Raising a lower bound with T1 and T2 operators, a few at a time: one C=S bond of carbon disulfide with its C–S3 bond stretched to 2.20 Å

Carbon disulfide (CS₂, SMILES S=C=S, with its heavy atoms numbered from the left), with its C–S3 bond stretched from 1.55 to 2.20 Å. Bond lengths in Å: S1–C 1.55. We keep 4 electrons in 4 atom-centred combinations of RHF/6-31G orbitals, and freeze the other 34. They are 1 = sp(S1→C), 2 = sp(C→S1), 3 = p(S1), 4 = p(C).

Let a_p and b_p remove an up and a down electron from orbital p, and E_pq = a_p†a_q + b_p†b_q. Then H = Σ h_pq E_pq + ½ Σ (pq|rs) (E_pq E_rs − δ_qr E_ps) is defined by these rounded integrals, with h_pq = h_qp and (pq|rs) = (qp|rs) = (rs|pq). Any others are set to zero. That can drop small repulsion integrals, apart from their mean field, which we add to h. With that and the rounding, this H is only a model of the active space. Energies are in millihartree.
h11 = −1873, h22 = −2094, h33 = −1658, h44 = −1648, h12 = −575, h34 = −133
(11|11) = 597, (11|22) = 461, (11|33) = 474, (11|44) = 346, (22|22) = 827, (22|33) = 341, (22|44) = 610, (33|33) = 490, (33|44) = 282, (44|44) = 608
(12|12) = 18, (13|13) = 48, (14|14) = 4, (23|23) = 2, (24|24) = 68, (34|34) = 4
(11|12) = 35, (11|34) = 9, (22|12) = 33, (22|34) = 3, (33|12) = 10, (33|34) = 3, (44|12) = 10, (44|34) = −4
(12|34) = 5, (13|14) = 8, (13|23) = 3, (13|24) = 17, (14|23) = 2, (14|24) = 5, (23|24) = 5

E₀ is the lowest energy of this finite-basis H for N↑ = 2 up and N↓ = 2 down electrons. Write u_p = a_p†a_p and d_p = b_p†b_p for the occupations. ⟨H⟩ is linear in the moments, the expectation values of normal-ordered products, which make up the reduced density matrices (RDMs). As H is real, we can take the state to be real, so that a product and its adjoint have the same moment. We also average every state over exchanging up and down, so that ⟨d1⟩ = ⟨u1⟩ and so on. Minimizing ⟨H⟩ over all values of the moments that meet a chosen set of necessary conditions is a semidefinite program, and gives a lower bound (the variational 2-RDM method, or bootstrap).

The N-representability conditions that we impose are:
- Sum rules: ⟨(N↑ − 2)X⟩ = ⟨(N↓ − 2)X⟩ = 0, where X is 1, a_p†a_q or b_p†b_q.
- The square O†O has ⟨O†O⟩ ≥ 0 for every real combination O of the operators in a chosen basis, so that their moment matrix ⟨A†B⟩ is positive semidefinite. It has a block for each way of changing N↑ and N↓, up to exchanging them: a†a (with b†b and 1), a†b, aa, ba, a†a†, a†b†, a and a†. Complete blocks give the P (pair), Q (hole pair) and G (particle–hole) conditions.

For a cubic operator O, the three-body terms cancel in the anticommutator {O†, O} = O†O + OO†, which we take as its square. So ⟨{O†, O}⟩ ≥ 0 is one more condition on the same moments (Erdahl). Cubic operators in the basis get blocks of their own, with entries ⟨{A†, B}⟩. The blocks are a†aa (with b†ba) and b†aa, which if complete give the T2 condition, and aaa and baa, which give T1. As in the T2′ condition, block a†aa can also take linear operators L′ and L″, through ⟨(O + L′)†(O + L′) + (O + L″)(O + L″)†⟩ ≥ 0.

This H is small enough to diagonalize, so we do that first. To make a trial state, we take the main kets of the exact lowest state, and optimize and round their amplitudes. This trial state, which we don't normalize, gives an upper bound. In its kets, pq creates the singlet pair a_p†b_q† + a_q†b_p†, and pp creates a_p†b_p†.
ψ = 500|22 33⟩ + 434|12 33⟩ + 414|12 34⟩ + 359|22 34⟩ + 353|11 34⟩ + 299|11 33⟩ + 181|11 44⟩ + 164|12 44⟩ + 119|22 44⟩ + 27|13 24⟩ − 23|11 22⟩ − 17|33 44⟩
Its energy is U ≈ −5925.341, and its correlation energy, counted from the determinant of its most occupied natural orbitals, is 42. The orbitals hold 0.92, 1.08, 1.31 and 0.69 electrons. By the gap we mean U minus the lower bound, and by a gain or loss a rise or fall of the lower bound. We also use E₀ to judge our progress and decide when to stop.

We start with every linear and quadratic operator in the basis. The bound is then −5926.445.

At each step we look for single operators or small groups that would rule out the current minimizer, and shortlist them, mainly by cheap estimates that use ψ. We try each candidate by solving again, and keep the one that raises the bound most per operator. Those that we show or work through are picked afterwards: the winner, and a sample that favours large gains and violations. Choices are made before rounding, and ties or very near ties are broken arbitrarily. Gains, losses and computed bounds follow from the rounded gaps, so a very small gain or loss shows as zero. Moments, matrix entries, weights and other diagnostics are each rounded from unrounded values, so they can disagree in the last digits, or show as zero when small. Numbers are computed in floating point unless they are called proved. Proved bounds are rounded outwards, and the windows between them come from the printed numbers, as do percentages. By the minimizer we mean the optimal moments, taken near their analytic centre if they aren't unique.

The dual solution is a certificate: it writes ⟨H⟩ as the bound plus nonnegative terms, such as weighted squares. A term's slack is its value in ψ, so the slacks add up to the gap and show where the bound, or ψ, falls short. In a tight certificate, an operator's square can therefore have a large weight only if the operator nearly annihilates ψ. A certificate's split into squares isn't unique, so squares that we quote in different places can come from different splits. If a square averages to −v at the minimizer, forcing it up to zero should raise the bound by about kv²/2, where k is its stiffness. A new operator often gains more than that, since it allows other squares too. One extra solve gives the stiffness of every square: 1/k = gᵀ(∇²Φ)⁻¹g, where g is the gradient of that average with respect to the independent moments, and Φ = −μ Σ log det is the interior-point solver's barrier, summed over the blocks and scalar inequalities, at the central path's point with μ = gap/200.

Step 1. The gap is 1.104. We try 22 candidates, and show 8.
Terms with most slack, taking at most one from each block: the square of u3 + d3 + 0.99 u1 − 2 + … with weight 212 has 0.33; the square of a3†b4 + 0.32 a1†b2 + 0.27 a4†b4 + 0.23 a2†b2 + … with weight 154 has 0.09.
add | lowest eigenvector of the enlarged matrix | eigenvalue −v | eigenvector's square in ψ | k | kv²/2 | gain
b1†a3a1, b4†a2a1 | b4†a2a1 + 0.03 b1†a3a1 | −0.00029 | 0.00017 | 1100000 | 0.046 | 0.035
b1†a4a3, b3†a4a1 | b1†a4a3 − 0.03 b3†a4a1 | −0.00025 | 0.00020 | 1600000 | 0.050 | 0.040
b2†a4a3, b3†a3a1 | b2†a4a3 − 0.03 b3†a3a1 | −0.00025 | 0.00018 | 2000000 | 0.063 | 0.041
b3†a3a1, b3†a3a2, b3†a4a2, b4†a3a1, b4†a3a2 | 0.8 b4†a3a2 + 0.4 b3†a3a1 − 0.3 b4†a3a1 + 0.3 b3†a4a2 + … | −0.0020 | 0.00039 | 120000 | 0.24 | 0.329
b1a2a1, b4a3a1 | b1a2a1 − 0.03 b4a3a1 | −0.00023 | 0.00018 | 1800000 | 0.048 | 0.035
b3a3a1, b3a4a1, b4a4a1, b3a4a2, b4a4a2 | 0.8 b4a4a1 − 0.4 b3a4a2 + 0.3 b4a4a2 − 0.3 b3a3a1 + … | −0.0020 | 0.00039 | 120000 | 0.24 | 0.329
b1a4a1, b1a3a2, b2a3a2, b2a4a2, b3a4a3 | 0.7 b3a4a3 + 0.5 b1a4a1 − 0.4 b2a4a2 − 0.2 b1a3a2 + … | −0.00086 | 0.000092 | 320000 | 0.12 | 0.110
b4a4a1, b3a4a2, b4a4a2 | 0.8 b4a4a1 − 0.5 b3a4a2 + 0.4 b4a4a2 | −0.0010 | 0.00042 | 160000 | 0.080 | 0.078
We keep b3†a3a1, b3†a3a2, b3†a4a2, b4†a3a1 and b4†a3a2.

Step 2. The gap is 0.775. We try 22 candidates, and show 8.
Slack in each block or other part of the certificate, leaving out any that rounds to zero: a†a 0.50, a†b 0.12, aa 0.01, ba 0.04, a†a† 0.01, a†b† 0.08, b†aa 0.02.
The minimizer has ⟨u3d3⟩ = 0.3606 (0.3639 in ψ). For A = b3a4a3 and B = b2a3a1,
⟨{A†, A}⟩ = 1 − 2⟨u3⟩ − ⟨u4⟩ + ⟨u3u4⟩ + ⟨u3d3⟩ + ⟨u3d4⟩ = −0.00013
⟨{A†, B}⟩ = −⟨a1†b2†b3a4⟩ = −0.0078, ⟨{B†, B}⟩ = 1 − ⟨u1⟩ − ⟨u2⟩ − ⟨u3⟩ + ⟨u1u3⟩ + ⟨u1d2⟩ + ⟨u2d3⟩ = 0.29
So O = A + 0.03B has ⟨{O†, O}⟩ = −0.00034, against 0.00017 in ψ.
Adding b2a3a1 and b3a4a3 would give the enlarged matrix the lowest eigenvalue −0.00034, whose eigenvector's square has stiffness 980000, which suggests a gain of 0.057. They gain 0.039, and separately they gain 0.000 and 0.008.
Other candidates:
add | eigenvector | −v | in ψ | k | kv²/2 | gain
b1†a2a1, b3†a4a1 | 0.7 b1†a2a1 + 0.5 b3†a4a1 + 0.2 b3†a3a1 + 0.2 b4†a3a1 + … | −0.00090 | 0.000045 | 300000 | 0.12 | 0.134
b1†a4a1, b2†a4a2, b3†a2a1 | 0.8 b3†a2a1 − 0.4 b2†a4a2 − 0.4 b1†a4a1 | −0.00061 | 0.000037 | 780000 | 0.15 | 0.137
b2†a2a1 | 0.9 b2†a2a1 − 0.3 b4†a3a2 − 0.3 b3†a4a2 − 0.2 b3†a3a2 + … | −0.00078 | 0.000029 | 520000 | 0.16 | 0.128
b2†a4a3 | 0.8 b2†a4a3 + 0.4 b4†a3a2 + 0.2 b3†a4a2 + 0.2 b3†a3a1 + … | −0.00056 | 0.000018 | 280000 | 0.044 | 0.058
b4†a4a1 | 0.8 b4†a3a2 − 0.3 b4†a4a1 + 0.3 b3†a3a1 − 0.2 b4†a3a1 + … | −0.00038 | 0.000006 | 700000 | 0.051 | 0.073
b4†a4a2 | 0.8 b4†a3a2 + 0.5 b3†a3a1 − 0.2 b4†a3a1 − 0.2 b4†a4a2 + … | −0.00013 | 0.000083 | 1200000 | 0.010 | 0.021
b2a3a1, b1a3a2, b3a4a3 | 0.8 b3a4a3 + 0.4 b2a3a1 − 0.4 b1a3a2 | −0.00061 | 0.000037 | 780000 | 0.15 | 0.137
We keep b2†a2a1, which takes two electrons from sp(S1→C) and sp(C→S1) and puts one into sp(C→S1).

Step 3. The gap is 0.647. We try 23 candidates, and show 8.
Terms with most slack: the square of u1 + d1 + 0.85 u3 − 1.25 + … with weight 166 has 0.24; the square of a1†b4 − 0.98 a3†b2 + 0.87 a2†b4 + 0.83 a3†b1 + … with weight 57 has 0.06; the square of a1†b2† − a2†b1† + 0.39 a3†b4† − 0.39 a4†b3† with weight 135 has 0.05.
(a) The minimizer has ⟨u1d4⟩ = 0.1835 (0.1811 in ψ). For A = b1†a4a3, B = b3†a4a2 and C = b3†a3a1,
⟨{A†, A}⟩ = ⟨u1⟩ − ⟨u1d3⟩ − ⟨u1d4⟩ + ⟨u3u4⟩ = −0.00001
⟨{A†, B}⟩ = −⟨a1†b2†b3a3⟩ = −0.0043, ⟨{B†, B}⟩ = ⟨u3⟩ + ⟨u2u4⟩ − ⟨u2d3⟩ − ⟨u3d4⟩ = 0.160
⟨{A†, C}⟩ = ⟨a1†b1†b4a3⟩ = −0.0012, ⟨{B†, C}⟩ = ⟨a1†a3†a4a2⟩ = 0.196, ⟨{C†, C}⟩ = ⟨u3⟩ + ⟨u1u3⟩ − ⟨u1d3⟩ − ⟨u3d3⟩ = 0.31
So O = A + 0.1B − 0.06C has ⟨{O†, O}⟩ = −0.00036, against 0.00017 in ψ.
Adding b1†a4a3 would give eigenvalue −0.00088 and stiffness 220000, so we expect 0.085. It gains 0.083.
(b) For A = b2†a4a3, B = b3†a4a2, C = b4†a3a2 and D = b3†a3a2,
⟨{A†, A}⟩ = ⟨u2⟩ − ⟨u2d3⟩ − ⟨u2d4⟩ + ⟨u3u4⟩ = 0.00001
⟨{A†, B}⟩ = −⟨a2†b2†b3a3⟩ = 0.0047, ⟨{B†, B}⟩ = ⟨u3⟩ + ⟨u2u4⟩ − ⟨u2d3⟩ − ⟨u3d4⟩ = 0.160
⟨{A†, C}⟩ = ⟨a2†b2†b4a4⟩ = −0.0074, ⟨{B†, C}⟩ = −⟨a3†b3†b4a4⟩ = −0.1305, ⟨{C†, C}⟩ = ⟨u4⟩ + ⟨u2u3⟩ − ⟨u2d4⟩ − ⟨u3d4⟩ = 0.253
⟨{A†, D}⟩ = ⟨a2†b2†b4a3⟩ = −0.0010, ⟨{B†, D}⟩ = ⟨u2a3†a4⟩ − ⟨d3a3†a4⟩ = −0.0842, ⟨{C†, D}⟩ = ⟨a3†a4⟩ − ⟨d2a3†a4⟩ − ⟨d3a3†a4⟩ = −0.1103, ⟨{D†, D}⟩ = ⟨u3⟩ + ⟨u2u3⟩ − ⟨u2d3⟩ − ⟨u3d3⟩ = 0.279
So O = A + 0.2B + 0.2C + 0.14D has ⟨{O†, O}⟩ = −0.00069, against 0.000045 in ψ.
Adding b2†a4a3 would give eigenvalue −0.00086 and stiffness 270000, so we expect 0.10. It gains 0.164.
Gains from other candidates: b1†a2a1 → 0.003; b3†a4a1 → 0.012; b1a2a1, b3a3a1 and b4a4a1 → 0.036; b2a2a1 and b3a4a2 → 0.050; b1a3a1, b2a3a2 and b4a4a3 → 0.042; b3a4a3 → 0.001.
We keep b2†a4a3, which takes two electrons from p(S1) and p(C) and puts one into sp(C→S1).

Step 4. The gap is 0.483. We try 19 candidates, and show 9.
Slack by part: a†a 0.328, a†b 0.055, ba 0.029, a†b† 0.043, b†aa 0.028.
Terms with most slack: the square of u1 + d1 + 0.71 a2†a1 − 1.31 + … with weight 235 has 0.20; the square of a1†b4 + 0.85 a2†b4 − 0.65 a2†b3 − 0.63 a1†b3 + … with weight 79 has 0.05.
The minimizer has ⟨a1†b2†b1a2⟩ = 0.2736 (0.2721 in ψ; coefficient 36 in ⟨H⟩, counting every term with this moment). For A = b2a4a1 and B = b1a4a2,
⟨{A†, A}⟩ = 1 − ⟨u1⟩ − ⟨u2⟩ − ⟨u4⟩ + ⟨u1u4⟩ + ⟨u1d2⟩ + ⟨u2d4⟩ = 0.26169
⟨{A†, B}⟩ = ⟨a1†b2†b1a2⟩ = 0.273558, ⟨{B†, B}⟩ = 1 − ⟨u1⟩ − ⟨u2⟩ − ⟨u4⟩ + ⟨u1d2⟩ + ⟨u1d4⟩ + ⟨u2u4⟩ = 0.28582
So O = A − 0.96B has ⟨{O†, O}⟩ = −0.00013, against 0.00029 in ψ.
Adding b2a4a1 and b1a4a2 would give eigenvalue −0.000068 and stiffness 1400000, so we expect 0.003. They gain 0.003, though neither helps alone.
Other candidates:
add | eigenvector | −v | in ψ | k | kv²/2 | gain
b1†a4a3 | 0.9 b1†a4a3 + 0.3 b4†a3a2 − 0.3 b4†a3a1 + 0.2 b3†a4a2 + … | −0.00061 | 0.000068 | 380000 | 0.071 | 0.098
b1†a4a3, b3†a4a1, b4†a4a2 | 0.7 b1†a4a3 − 0.5 b3†a4a1 − 0.3 b4†a3a1 − 0.2 b4†a4a2 + … | −0.0010 | 0.00011 | 300000 | 0.15 | 0.176
b3†a4a1 | 0.6 b2†a4a3 + 0.6 b3†a4a1 − 0.3 b3†a3a2 + 0.3 b3†a4a2 + … | −0.00045 | 0.000061 | 420000 | 0.043 | 0.050
b4†a4a1 | 0.7 b4†a3a2 − 0.4 b2†a2a1 + 0.4 b2†a4a3 − 0.3 b4†a4a1 + … | −0.000049 | 0.0000033 | 2800000 | 0.003 | 0.011
b3a2a1, b3a4a3 | 0.9 b3a4a3 + 0.5 b3a2a1 | −0.000027 | 0.000027 | 1800000 | 0.001 | 0.001
b2a3a1, b3a4a3 | b3a4a3 + 0.03 b2a3a1 | −0.000063 | 0.00017 | 550000 | 0.001 | 0.001
b1a4a1, b3a4a3 | b3a4a3 + 0.03 b1a4a1 | −0.000046 | 0.00022 | 560000 | 0.001 | 0.001
b1a3a2, b2a3a2, b3a4a3 | b3a4a3 + 0.04 b1a3a2 − 0.017 b2a3a2 | −0.00012 | 0.00011 | 570000 | 0.004 | 0.005
We keep b1†a4a3, which takes two electrons from p(S1) and p(C) and puts one into sp(S1→C).

Step 5. The gap is 0.385. We try 19 candidates, and show 8.
For A = b3a4a3, B = b1a4a1 and C = b2a4a2,
⟨{A†, A}⟩ = 1 − 2⟨u3⟩ − ⟨u4⟩ + ⟨u3u4⟩ + ⟨u3d3⟩ + ⟨u3d4⟩ = 0.00022
⟨{A†, B}⟩ = ⟨a1†b1†b3a3⟩ = −0.0075, ⟨{B†, B}⟩ = 1 − 2⟨u1⟩ − ⟨u4⟩ + ⟨u1u4⟩ + ⟨u1d1⟩ + ⟨u1d4⟩ = 0.272
⟨{A†, C}⟩ = ⟨a2†b2†b3a3⟩ = −0.0044, ⟨{B†, C}⟩ = ⟨a1†b1†b2a2⟩ = 0.214, ⟨{C†, C}⟩ = 1 − 2⟨u2⟩ − ⟨u4⟩ + ⟨u2u4⟩ + ⟨u2d2⟩ + ⟨u2d4⟩ = 0.180
So O = A + 0.1B − 0.1C has ⟨{O†, O}⟩ = −0.00016, against 0.000064 in ψ.
Adding b1a4a1, b2a4a2 and b3a4a3 would give eigenvalue −0.00019 and stiffness 910000, so we expect 0.016. They gain 0.015, though none of them helps alone.
Other candidates:
add | eigenvector | −v | in ψ | k | kv²/2 | gain
b1†a2a1 | 0.7 b1†a2a1 − 0.4 b4†a3a2 + 0.3 b2†a2a1 − 0.2 b2†a4a3 + … | −0.00018 | 0.000024 | 480000 | 0.008 | 0.028
b2†a4a1, b2†a4a2, b3†a2a1 | b3†a2a1 − 0.03 b2†a4a2 − 0.013 b2†a4a1 | −0.000078 | 0.00010 | 1000000 | 0.003 | 0.003
b3†a4a1 | 0.6 b3†a4a1 − 0.6 b1†a4a3 − 0.3 b3†a3a2 + 0.2 b3†a3a1 + … | −0.00044 | 0.000030 | 410000 | 0.040 | 0.046
b3a2a1, b3a4a3 | 0.9 b3a4a3 + 0.5 b3a2a1 | −0.000060 | 0.000028 | 2800000 | 0.005 | 0.007
b2a3a1, b2a3a2, b3a4a3 | b3a4a3 + 0.03 b2a3a1 − 0.013 b2a3a2 | −0.000078 | 0.00010 | 1000000 | 0.003 | 0.003
b2a3a1, b3a4a3 | b3a4a3 + 0.03 b2a3a1 | −0.000035 | 0.00017 | 980000 | 0.001 | 0.001
b2a4a1, b1a4a2 | 0.7 b2a4a1 − 0.7 b1a4a2 | −0.000029 | 0.00015 | 1800000 | 0.001 | 0.001
We keep b3†a4a1, which takes two electrons from sp(S1→C) and p(C) and puts one into p(S1).

Step 6. The gap is 0.339. We try 14 candidates.
Slack by part: a†a 0.275, a†b 0.015, ba 0.009, a†b† 0.028, b†aa 0.012.
Terms with most slack: the square of u1 + d1 + 0.74 a2†a1 − 1.23 + … with weight 227 has 0.19.
As a check, we then solve for each operator not yet in block b†aa, with these gains: b1†a2a1 → 0.012; b1†a3a1 → 0.000; b1†a4a1 → 0.000; b1†a3a2 → 0.000; b1†a4a2 → 0.000; b2†a3a1 → 0.000; b2†a4a1 → 0.000; b2†a3a2 → 0.000; b2†a4a2 → 0.000; b3†a2a1 → 0.000; b3†a4a3 → 0.000; b4†a2a1 → 0.000; b4†a4a1 → 0.004; b4†a4a2 → 0.032; b4†a4a3 → 0.000.
The best of these is also the best of our candidates. We keep b4†a4a2, which takes two electrons from sp(C→S1) and p(C) and puts one into p(C).

Step 7. The gap is 0.307. We try 8 candidates, and show 2.
For A = b1†a2a1, B = b3†a4a1, C = b4†a3a1 and D = b3†a3a1,
⟨{A†, A}⟩ = ⟨u1⟩ + ⟨u1u2⟩ − ⟨u1d1⟩ − ⟨u1d2⟩ = 0.000610
⟨{A†, B}⟩ = −⟨a1†b4†b2a3⟩ = −0.00895, ⟨{B†, B}⟩ = ⟨u3⟩ + ⟨u1u4⟩ − ⟨u1d3⟩ − ⟨u3d4⟩ = 0.2535
⟨{A†, C}⟩ = −⟨a1†b3†b2a4⟩ = 0.00543, ⟨{B†, C}⟩ = −⟨a3†b3†b4a4⟩ = −0.12977, ⟨{C†, C}⟩ = ⟨u4⟩ + ⟨u1u3⟩ − ⟨u1d4⟩ − ⟨u3d4⟩ = 0.1608
⟨{A†, D}⟩ = −⟨a1†b3†b2a3⟩ = 0.00008, ⟨{B†, D}⟩ = ⟨u1a3†a4⟩ − ⟨d3a3†a4⟩ = −0.1154, ⟨{C†, D}⟩ = ⟨a3†a4⟩ − ⟨d1a3†a4⟩ − ⟨d3a3†a4⟩ = −0.0889, ⟨{D†, D}⟩ = ⟨u3⟩ + ⟨u1u3⟩ − ⟨u1d3⟩ − ⟨u3d3⟩ = 0.3039
So O = A + 0.2B + 0.2C + 0.13D has ⟨{O†, O}⟩ = −0.000074, against 0.000015 in ψ.
Adding b1†a2a1 would give eigenvalue −0.00011 and stiffness 1600000, so we expect 0.010. It gains 0.017.
Gains from other candidates: b4†a4a1 → 0.011.
We keep b1†a2a1, which takes two electrons from sp(S1→C) and sp(C→S1) and puts one into sp(S1→C). The new certificate has b1†a2a1 in the square of b1†a2a1 − 0.87 b2†a2a1 − 0.29 b1†a4a3 + 0.28 b4†a3a1 + …, with weight 241, and its cross terms with b1†a2a1 supply −418 of the coefficient −2300 of ⟨a1†a2⟩ in ⟨H⟩.

Step 8. The gap is 0.290. We try 10 candidates, and show 4.
For A = b2a4a1, B = b1a4a2 and C = b4a2a1,
⟨{A†, A}⟩ = 1 − ⟨u1⟩ − ⟨u2⟩ − ⟨u4⟩ + ⟨u1u4⟩ + ⟨u1d2⟩ + ⟨u2d4⟩ = 0.26216
⟨{A†, B}⟩ = ⟨a1†b2†b1a2⟩ = 0.272912, ⟨{B†, B}⟩ = 1 − ⟨u1⟩ − ⟨u2⟩ − ⟨u4⟩ + ⟨u1d2⟩ + ⟨u1d4⟩ + ⟨u2u4⟩ = 0.28427
⟨{A†, C}⟩ = ⟨a2†b4†b2a4⟩ = −0.010357, ⟨{B†, C}⟩ = −⟨a1†b4†b1a4⟩ = −0.011060, ⟨{C†, C}⟩ = 1 − ⟨u1⟩ − ⟨u2⟩ − ⟨u4⟩ + ⟨u1u2⟩ + ⟨u1d4⟩ + ⟨u2d4⟩ = 0.00066
So O = A − B − 0.9C has ⟨{O†, O}⟩ = −0.00012, against 0.000007 in ψ.
Adding b4a2a1, b2a4a1 and b1a4a2 would give eigenvalue −0.000043 and stiffness 1700000, so we expect 0.002. They gain 0.002, though none of them helps alone.
Other candidates:
add | eigenvector | −v | in ψ | k | kv²/2 | gain
b1†a3a1, b2†a3a2, b4†a4a3 | 0.6 b2†a3a2 + 0.6 b1†a3a1 − 0.6 b4†a4a3 | −0.000043 | 0.0000005 | 1700000 | 0.002 | 0.002
b4†a4a1 | 0.6 b4†a4a1 − 0.4 b3†a4a1 − 0.4 b1†a2a1 − 0.4 b2†a2a1 + … | −0.000056 | 0.0000053 | 2200000 | 0.003 | 0.009
b3a2a1, b3a4a3 | 0.8 b3a4a3 + 0.6 b3a2a1 | −0.0000048 | 0.0000072 | 23000000 | <0.001 | 0.000
We keep b4†a4a1, which takes two electrons from sp(S1→C) and p(C) and puts one into p(C).

At step 8 we also tried adding many operators at once and pruning them, but got no better small group. With 12 operators added, the bound is −5925.622 and the gap is 0.281. We stop here, after trying two more steps and undoing them, because they gain little per operator. The first one's best candidate, b4a2a1, b1a3a1, b2a3a1, b2a4a1, b1a3a2, b2a3a2, b1a4a2 and b2a4a2, found by adding many operators at once and pruning them, would gain 0.022, which is only 0.0028 per operator.

To judge what completing one block would gain, we can add up kv²/2 over the negative eigenvectors that it would have at the last minimizer:
block | lowest eigenvalue | Σ kv²/2 | gain
a†aa | −0.00059 | 0.24 | 0.274
b†aa | −0.00013 | 0.016 | 0.026
aaa | 0 | 0 | 0.000
baa | −0.00013 | 0.016 | 0.026
Completing every cubic block would leave a gap of 0.007.

The sum-of-squares certificate for the conditions that we chose, rounded to rational numbers and verified in exact arithmetic, proves E₀ ≥ −5925.622. These are some of its main squares:
weight | operator | slack
353 | d1 + 0.78 b2†b1 + 0.64 u1 − 1.06 + … | 0.150
206 | u1 + a2†a1 − 0.8 a1†a2 − 0.77 u2 + … | 0.053
543 | b1†a4a3 − 0.42 b2†a2a1 + 0.32 b4†a3a2 + 0.24 b1†a2a1 + … | 0.001
476 | b2†a4a3 − 0.5 b1†a2a1 − 0.2 b3†a4a1 − 0.15 b4†a4a2 + … | 0.0004
336 | b1†a2a1 + 0.42 b2†a2a1 − 0.36 b4†a4a1 + 0.17 b4†a3a2 + … | 0.0003
246 | b3†a4a1 + 0.49 b4†a4a2 − 0.39 b2†a2a1 + 0.3 b3†a4a2 + … | 0.005
The operator u1 − 0.9 a1†a2 takes an electron from the antibonding combination of sp(S1→C) and sp(C→S1), φ1 − 0.9φ2 (where φ_p is orbital p), which holds only 0.008 up electrons. So its square averages to only 0.014 in ψ, against 0.46 for u1 alone.

With the trial state, we have proved −5925.622 ≤ E₀ ≤ −5925.340, a window of 0.282, or 0.67% of ψ's correlation energy. Our earlier diagonalization gave E₀ ≈ −5925.342, so the lower bound is off by 0.280 and the upper by 0.002.